BH⁴⁺ at a bond length of 0.6: a two-sided bound from Temple's inequality, with a James–Coolidge function

Electrons 1 and 2 move around two fixed nuclei on the z axis: A, of charge 5, at z = −0.3, and B, of charge 1, at z = 0.3. The boron nucleus is A, not B. Electron 1's distances from them are a₁ and b₁, electron 2's are a₂ and b₂, u is the distance between the electrons, and ∇ acts on the coordinates of both. E is the ground-state energy. In atomic units, without the constant Coulomb energy between A and B,
  H = −∇²/2 + V, with V = −5/a₁ − 5/a₂ − 1/b₁ − 1/b₂ + 1/u.
The task is to bound E from both sides, without a basis set. Proved bounds are rounded outwards at each step, starting from unrounded values, and the window comes from the printed bounds.

Use the prolate spheroidal coordinates λ₁ = (a₁ + b₁)/0.6 and μ₁ = (a₁ − b₁)/0.6, let p₁ = λ₁² − μ₁², and likewise for electron 2, so that V = 1/u − 20λ₁/p₁ − 20λ₂/p₂ + 40μ₁/(3p₁) + 40μ₂/(3p₂). The ground state is unique and positive, so it is a function of λ₁, μ₁, λ₂, μ₂ and u that is symmetric in 1 and 2. With Δ = ∇²,
  |∇λ₁|² = 100(λ₁² − 1)/(9p₁), |∇μ₁|² = 100(1 − μ₁²)/(9p₁), |∇u|² = 2, Δλ₁ = 200λ₁/(9p₁), Δμ₁ = −200μ₁/(9p₁), Δu = 4/u,
  ∇λ₁·∇u = (λ₁(p₁ − λ₂² − μ₂² + 100u²/9) + 2λ₂μ₁μ₂)/(2up₁),
  ∇μ₁·∇u = −(μ₁(−p₁ − λ₂² − μ₂² + 100u²/9) + 2λ₁λ₂μ₂)/(2up₁),
and likewise with 1 and 2 exchanged. The other products of gradients are 0.

Let E₁ be the next level among states of this form. On these states (H − E)(H − E₁) ≥ 0, as no level lies between. For a trial state with mean ⟨H⟩ < E₁ and variance σ² = ⟨H²⟩ − ⟨H⟩², that gives
  ⟨H⟩ − σ²/(E₁ − ⟨H⟩) ≤ E ≤ ⟨H⟩ (Temple's inequality).
E₁ may be replaced by a proved lower bound that is still above ⟨H⟩, but not by a variational estimate, which is too high. So first bound E₁ from below.

Leaving out the repulsion can only lower each level, and leaves sums of two orbital energies. The two orbitals have opposite angular momenta about the axis, and a larger angular momentum costs more. The lowest such state of this form is 1σ², and every other is at least as high as 1σ2σ or 1π².

To bound the orbital energies from below, let T = (k² − ∇²)/2 for one electron, and let −U be its attraction to the nuclei. By the Birman–Schwinger principle, it has as many levels below −k²/2 as kT⁻¹U has eigenvalues above k. For one nucleus of charge Z, that operator's eigenvalues are Z/n, and its eigenfunctions are the Sturmians of shell n, which are hydrogen-like orbitals that all have the exponent k. Keep the shells n ≤ N on each nucleus, and raise its other eigenvalues to Z/(N + 1). The result is the constant 6/(N + 1) plus an operator of finite rank, whose eigenvalues come from the Sturmians' overlaps, such as (1 + kR) exp(−kR) for two 1s Sturmians a distance R apart. Solving for k, separately for each parity in x and y, gives these lower bounds:
  orbital | N = 1 | N = 2 | N = 3
  1σ | −15.22 | −14.55 | −14.36
  2σ | −5.81 | −5.07 | −4.97
  1π | −4.51 | −4.25 | −4.21
Those for N = 3 were verified in interval arithmetic. They give −19.33 for 1σ2σ and −8.42 for 1π², which proves E₁ ≥ −19.33.

Now take ψ = P exp(−S), with P a polynomial and S = α(λ₁ + λ₂) + β(μ₁ + μ₂). Then
  Hψ = (WP + ∇S·∇P − ΔP/2) exp(−S), with W = V + ΔS/2 − |∇S|²/2.
If every term of P has a factor 1 + u/2 or u², the pole 1/u cancels. The variance is the mean square of Hψ/ψ − ⟨H⟩, the deviation of the local energy. The tables of regions show where that is large, but do not steer the search. Each round screens the unused terms in a fixed list of 46, with rough integrals and exponents. It shortlists the three that look best and, at random, up to three that look poorer, optimizes these more accurately, and keeps whichever gives the least σ². From round 4 on, it also keeps the runner-up, not counting near-ties, if that cuts σ² by a further 12% or so. For each state that is kept, P is optimized again after S is rounded. These rounds are only computed, and the last state is then treated rigorously.

Start with S = 1.54(λ₁ + λ₂) + 1.44(μ₁ + μ₂) and P = 1 + u/2.
Then ⟨H⟩ ≈ −25.33 and σ² ≈ 1.5. Temple's correction is about 1.5/6.0 ≈ 0.25.

Round 1. Of five regions, which may overlap, these have the largest shares of the variance:
  region | probability | share of σ² | mean deviation there
  u < 0.3 | 25% | 27% | −0.4
  an electron within 0.1 of a nucleus | 14% | 32% | −0.3
  μ₁μ₂ > 0.4 | 44% | 38% | 0.1
With the parameters that minimize σ² for each shortlisted term:
  term | its coefficient | ⟨H⟩ | σ²
  u²(μ₁ + μ₂) | 0.15 | −25.34 | 1.10
  (1 + u/2)(μ₁³ + μ₂³) | −0.026 | −25.34 | 1.38
  u²(μ₁²μ₂ + μ₁μ₂²) | 0.072 | −25.33 | 1.46
  λ₁λ₂u² | −0.022 | −25.33 | 1.42
  (1 + u/2)(λ₁μ₂² + λ₂μ₁²) | 0.041 | −25.36 | 1.03
  u² | −0.19 | −25.33 | 1.16
Keep (1 + u/2)(λ₁μ₂² + λ₂μ₁²). Rounded, S = 1.56(λ₁ + λ₂) + 1.34(μ₁ + μ₂) and P = (1 + u/2)(1 + 0.04(λ₁μ₂² + λ₂μ₁²)).
Then ⟨H⟩ ≈ −25.36 and σ² ≈ 1.0. Temple's correction is about 1.0/6.0 ≈ 0.17.

Round 2. Of five regions, which may overlap, these have the largest shares of the variance:
  region | probability | share of σ² | mean deviation there
  u < 0.3 | 24% | 34% | −0.6
  an electron within 0.1 of a nucleus | 14% | 34% | −0.2
  μ₁μ₂ > 0.4 | 42% | 44% | −0.1
With the parameters that minimize σ² for each shortlisted term:
  term | its coefficient | ⟨H⟩ | σ²
  (1 + u/2)(λ₁²μ₂ + λ₂²μ₁) | no gain (meaning under about 1%)
  u²(μ₁³ + μ₂³) | 0.17 | −25.368 | 0.551
  u²(μ₁ + μ₂) | 0.17 | −25.366 | 0.531
  u²(μ₁² + μ₂²) | −0.18 | −25.365 | 0.616
Keep u²(μ₁ + μ₂). Rounded, S = 1.55(λ₁ + λ₂) + 1.35(μ₁ + μ₂) and P = (1 + u/2)(1 + 0.04(λ₁μ₂² + λ₂μ₁²)) + 0.17u²(μ₁ + μ₂).
Then ⟨H⟩ ≈ −25.366 and σ² ≈ 0.54. Temple's correction is about 0.54/6.0 ≈ 0.090.

Round 3. Of five regions, which may overlap, these have the largest shares of the variance:
  region | probability | share of σ² | mean deviation there
  u < 0.3 | 25% | 28% | within ±0.05
  an electron within 0.1 of a nucleus | 14% | 34% | −0.1
  μ₁μ₂ > 0.4 | 42% | 33% | 0.1
With the parameters that minimize σ² for each shortlisted term:
  term | its coefficient | ⟨H⟩ | σ²
  (1 + u/2)(λ₁μ₁μ₂ + λ₂μ₁μ₂) | no gain
  (1 + u/2)(λ₁²μ₂ + λ₂²μ₁) | −0.0044 | −25.367 | 0.517
  u²(μ₁³ + μ₂³) | 0.089 | −25.368 | 0.473
  u³(μ₁ + μ₂) | −0.11 | −25.368 | 0.487
  λ₁λ₂u² | no gain
  (1 + u/2)(λ₁³ + λ₂³) | 0.0043 | −25.371 | 0.441
Keep (1 + u/2)(λ₁³ + λ₂³). Rounded, S = 1.57(λ₁ + λ₂) + 1.35(μ₁ + μ₂) and P = (1 + u/2)(1 + 0.04(λ₁μ₂² + λ₂μ₁²) + 0.005(λ₁³ + λ₂³)) + 0.2u²(μ₁ + μ₂).
Then ⟨H⟩ ≈ −25.369 and σ² ≈ 0.46. Temple's correction is about 0.46/6.0 ≈ 0.077.

Round 4. Of five regions, which may overlap, these have the largest shares of the variance:
  region | probability | share of σ² | mean deviation there
  u < 0.3 | 24% | 30% | within ±0.05
  an electron within 0.1 of a nucleus | 14% | 35% | −0.2
  μ₁μ₂ > 0.4 | 42% | 25% | within ±0.05
With the parameters that minimize σ² for each shortlisted term:
  term | its coefficient | ⟨H⟩ | σ²
  μ₁μ₂u³ | 0.088 | −25.371 | 0.427
  (1 + u/2)(λ₁λ₂μ₁ + λ₁λ₂μ₂) | −0.0071 | −25.370 | 0.430
  u²(μ₁³ + μ₂³) | 0.081 | −25.371 | 0.398
  u² | −0.098 | −25.371 | 0.409
One more, within 2% of the best, is left out of the table.
The table's best two together give σ² ≈ 0.349.
Keep u²(μ₁³ + μ₂³) and u². Rounded, S = 1.57(λ₁ + λ₂) + 1.32(μ₁ + μ₂) and P = (1 + u/2)(1 + 0.06(λ₁μ₂² + λ₂μ₁²) + 0.005(λ₁³ + λ₂³)) + 0.06u²(μ₁ + μ₂) + 0.1u²(μ₁³ + μ₂³) − 0.1u².
Then ⟨H⟩ ≈ −25.372 and σ² ≈ 0.36. Temple's correction is about 0.36/6.0 ≈ 0.060.

Round 5. Of five regions, which may overlap, these have the largest shares of the variance:
  region | probability | share of σ² | mean deviation there
  u < 0.3 | 24% | 35% | −0.1
  an electron within 0.1 of a nucleus | 14% | 37% | −0.1
  μ₁μ₂ > 0.4 | 42% | 35% | 0.1
With the parameters that minimize σ² for each shortlisted term:
  term | its coefficient | ⟨H⟩ | σ²
  u³(μ₁² + μ₂²) | no gain
  (1 + u/2)(μ₁ + μ₂) | −0.048 | −25.372 | 0.343
  u²(μ₁²μ₂ + μ₁μ₂²) | 0.083 | −25.373 | 0.315
  (1 + u/2)(λ₁μ₁μ₂ + λ₂μ₁μ₂) | −0.016 | −25.373 | 0.320
  (1 + u/2)(μ₁² + μ₂²) | 0.067 | −25.374 | 0.258
  (1 + u/2)(μ₁²μ₂ + μ₁μ₂²) | no gain
Keep (1 + u/2)(μ₁² + μ₂²). Rounded, S = 1.55(λ₁ + λ₂) + 1.29(μ₁ + μ₂) and P = (1 + u/2)(1 + 0.03(λ₁μ₂² + λ₂μ₁²) + 0.004(λ₁³ + λ₂³) + 0.07(μ₁² + μ₂²)) + 0.03u²(μ₁ + μ₂) + 0.08u²(μ₁³ + μ₂³) − 0.2u².
Then ⟨H⟩ ≈ −25.375 and σ² ≈ 0.26. Temple's correction is about 0.26/6.0 ≈ 0.043.

Round 6. With the parameters that minimize σ² for each shortlisted term:
  term | its coefficient | ⟨H⟩ | σ²
  (1 + u/2)(λ₁²μ₂ + λ₂²μ₁) | −0.012 | −25.376 | 0.225
  (1 + u/2)(λ₁μ₁ + λ₂μ₂) | 0.030 | −25.377 | 0.236
  (1 + u/2)(λ₁μ₂ + λ₂μ₁) | −0.047 | −25.376 | 0.214
  u³(λ₁ + λ₂) | 0.0075 | −25.374 | 0.255
  u³(μ₁³ + μ₂³) | −0.12 | −25.375 | 0.227
Keep (1 + u/2)(λ₁μ₂ + λ₂μ₁). Rounded, S = 1.57(λ₁ + λ₂) + 1.23(μ₁ + μ₂) and P = (1 + u/2)(1 + 0.01(λ₁μ₂² + λ₂μ₁²) + 0.005(λ₁³ + λ₂³) + 0.11(μ₁² + μ₂²) − 0.05(λ₁μ₂ + λ₂μ₁)) + 0.13u²(μ₁ + μ₂) + 0.07u²(μ₁³ + μ₂³) − 0.14u².
Then ⟨H⟩ ≈ −25.376 and σ² ≈ 0.22. Temple's correction is about 0.22/6.0 ≈ 0.037.

Round 7. Of five regions, which may overlap, these have the largest shares of the variance:
  region | probability | share of σ² | mean deviation there
  u < 0.3 | 24% | 43% | within ±0.05
  an electron within 0.1 of a nucleus | 14% | 27% | within ±0.05
  μ₁μ₂ > 0.4 | 42% | 43% | 0.11
With the parameters that minimize σ² for each shortlisted term:
  term | its coefficient | ⟨H⟩ | σ²
  (1 + u/2)(λ₁λ₂μ₁ + λ₁λ₂μ₂) | 0.012 | −25.377 | 0.195
  λ₁λ₂(1 + u/2) | no gain
  u³(μ₁³ + μ₂³) | −0.13 | −25.377 | 0.183
  (1 + u/2)(λ₁μ₁μ₂ + λ₂μ₁μ₂) | −0.0078 | −25.377 | 0.210
  u⁴(μ₁ + μ₂) | −0.052 | −25.376 | 0.199
One more, within 2% of the best, is left out of the table.
The table's best two together give σ² ≈ 0.152.
Keep u³(μ₁³ + μ₂³) and (1 + u/2)(λ₁λ₂μ₁ + λ₁λ₂μ₂). Rounded, S = 1.54(λ₁ + λ₂) + 1.22(μ₁ + μ₂) and P = (1 + u/2)(1 + 0.006(λ₁μ₂² + λ₂μ₁²) + 0.004(λ₁³ + λ₂³) + 0.13(μ₁² + μ₂²) − 0.064(λ₁μ₂ + λ₂μ₁) + 0.016(λ₁λ₂μ₁ + λ₁λ₂μ₂)) + 0.09u²(μ₁ + μ₂) + 0.2u²(μ₁³ + μ₂³) − 0.2u² − 0.15u³(μ₁³ + μ₂³).
Then ⟨H⟩ ≈ −25.378 and σ² ≈ 0.16. Temple's correction is about 0.16/6.0 ≈ 0.027.

Round 8. With the parameters that minimize σ² for each shortlisted term:
  term | its coefficient | ⟨H⟩ | σ²
  u²(λ₁² + λ₂²) | no gain
  (1 + u/2)(λ₁² + λ₂²) | 0.066 | −25.379 | 0.116
  (1 + u/2)(λ₁ + λ₂) | 0.16 | −25.379 | 0.123
  u²(λ₁λ₂μ₁ + λ₁λ₂μ₂) | −0.015 | −25.378 | 0.141
  μ₁μ₂u² | −0.060 | −25.378 | 0.147
  u²(λ₁μ₁ + λ₂μ₂) | −0.069 | −25.378 | 0.131
Keep (1 + u/2)(λ₁² + λ₂²). Rounded, S = 1.63(λ₁ + λ₂) + 1.21(μ₁ + μ₂) and P = (1 + u/2)(1 + 0.02(λ₁μ₂² + λ₂μ₁²) − 0.005(λ₁³ + λ₂³) + 0.14(μ₁² + μ₂²) − 0.07(λ₁μ₂ + λ₂μ₁) + 0.01(λ₁λ₂μ₁ + λ₁λ₂μ₂) + 0.066(λ₁² + λ₂²)) + 0.1u²(μ₁ + μ₂) + 0.24u²(μ₁³ + μ₂³) − 0.3u² − 0.2u³(μ₁³ + μ₂³).
Then ⟨H⟩ ≈ −25.379 and σ² ≈ 0.12. Temple's correction is about 0.12/6.0 ≈ 0.020.

Round 9. Of five regions, which may overlap, these have the largest shares of the variance:
  region | probability | share of σ² | mean deviation there
  u < 0.3 | 24% | 44% | 0.03
  an electron within 0.1 of a nucleus | 14% | 32% | within ±0.05
  μ₁μ₂ > 0.4 | 42% | 44% | 0.09
With the parameters that minimize σ² for each shortlisted term:
  term | its coefficient | ⟨H⟩ | σ²
  (1 + u/2)(λ₁μ₁μ₂ + λ₂μ₁μ₂) | −0.013 | −25.380 | 0.107
  λ₁λ₂(1 + u/2) | 0.047 | −25.379 | 0.106
  (1 + u/2)(μ₁²μ₂ + μ₁μ₂²) | no gain
  (1 + u/2)(λ₁²μ₂ + λ₂²μ₁) | no gain
  u²(λ₁μ₁μ₂ + λ₂μ₁μ₂) | −0.011 | −25.379 | 0.115
  u²(λ₁μ₁ + λ₂μ₂) | −0.078 | −25.379 | 0.101
Keep u²(λ₁μ₁ + λ₂μ₂). Rounded, S = 1.6(λ₁ + λ₂) + 1.2(μ₁ + μ₂) and P = (1 + u/2)(1 + 0.01(λ₁μ₂² + λ₂μ₁²) − 0.005(λ₁³ + λ₂³) + 0.14(μ₁² + μ₂²) − 0.1(λ₁μ₂ + λ₂μ₁) + 0.023(λ₁λ₂μ₁ + λ₁λ₂μ₂) + 0.05(λ₁² + λ₂²)) + 0.24u²(μ₁ + μ₂) + 0.19u²(μ₁³ + μ₂³) − 0.25u² − 0.14u³(μ₁³ + μ₂³) − 0.08u²(λ₁μ₁ + λ₂μ₂).
Then ⟨H⟩ ≈ −25.379 and σ² ≈ 0.10. Temple's correction is about 0.10/6.0 ≈ 0.017.

Round 10. With the parameters that minimize σ² for each shortlisted term:
  term | its coefficient | ⟨H⟩ | σ²
  u²(μ₁² + μ₂²) | no gain
  μ₁μ₂u² | −0.093 | −25.379 | 0.0935
  u²(λ₁μ₂ + λ₂μ₁) | no gain
  (1 + u/2)(λ₁μ₁μ₂ + λ₂μ₁μ₂) | −0.013 | −25.380 | 0.0924
  u²(λ₁²μ₁ + λ₂²μ₂) | 0.042 | −25.380 | 0.0857
Keep u²(λ₁²μ₁ + λ₂²μ₂). Rounded, S = 1.6(λ₁ + λ₂) + 1.2(μ₁ + μ₂) and P = (1 + u/2)(1 + 0.01(λ₁μ₂² + λ₂μ₁²) − 0.0026(λ₁³ + λ₂³) + 0.14(μ₁² + μ₂²) − 0.11(λ₁μ₂ + λ₂μ₁) + 0.026(λ₁λ₂μ₁ + λ₁λ₂μ₂) + 0.044(λ₁² + λ₂²)) + 0.4u²(μ₁ + μ₂) + 0.19u²(μ₁³ + μ₂³) − 0.25u² − 0.15u³(μ₁³ + μ₂³) − 0.24u²(λ₁μ₁ + λ₂μ₂) + 0.04u²(λ₁²μ₁ + λ₂²μ₂).
Then ⟨H⟩ ≈ −25.379 and σ² ≈ 0.088. Temple's correction is about 0.088/6.0 ≈ 0.015.

Round 11. Of five regions, which may overlap, these have the largest shares of the variance:
  region | probability | share of σ² | mean deviation there
  u < 0.3 | 24% | 47% | 0.05
  an electron within 0.1 of a nucleus | 14% | 30% | 0.03
  μ₁μ₂ > 0.4 | 42% | 45% | 0.11
With the parameters that minimize σ² for each shortlisted term:
  term | its coefficient | ⟨H⟩ | σ²
  (1 + u/2)(λ₁μ₁μ₂ + λ₂μ₁μ₂) | −0.014 | −25.380 | 0.0756
  μ₁μ₂u³ | −0.040 | −25.380 | 0.0840
Two more, within 2% of the best, are left out of the table.
Keep (1 + u/2)(λ₁μ₁μ₂ + λ₂μ₁μ₂). Rounded, S = 1.6(λ₁ + λ₂) + 1.2(μ₁ + μ₂) and P = (1 + u/2)(1 + 0.012(λ₁μ₂² + λ₂μ₁²) − 0.003(λ₁³ + λ₂³) + 0.14(μ₁² + μ₂²) − 0.12(λ₁μ₂ + λ₂μ₁) + 0.03(λ₁λ₂μ₁ + λ₁λ₂μ₂) + 0.047(λ₁² + λ₂²) − 0.012(λ₁μ₁μ₂ + λ₂μ₁μ₂)) + 0.41u²(μ₁ + μ₂) + 0.2u²(μ₁³ + μ₂³) − 0.28u² − 0.156u³(μ₁³ + μ₂³) − 0.26u²(λ₁μ₁ + λ₂μ₂) + 0.045u²(λ₁²μ₁ + λ₂²μ₂).
Then ⟨H⟩ ≈ −25.380 and σ² ≈ 0.078. Temple's correction is about 0.078/6.1 ≈ 0.013.
One more round still finds a gain, but only 11 rounds were planned, so stop here.

For the last state kept, Neumann's expansion of 1/u reduces the integrals to one dimension, where they were enclosed in interval arithmetic. One term of (Hψ)² has a factor 1/u², which that expansion can't treat. It is the square of a vector's component along the line between the electrons, and where they are close it was bounded by the whole vector's square, which adds a little to the variance. The result is ⟨H⟩ ≈ −25.37977 and σ² ≤ 0.0794. Temple's correction is at most 0.0794/6.04 ≤ 0.0132, which proves −25.3930 ≤ E ≤ −25.3797, a window of 0.013.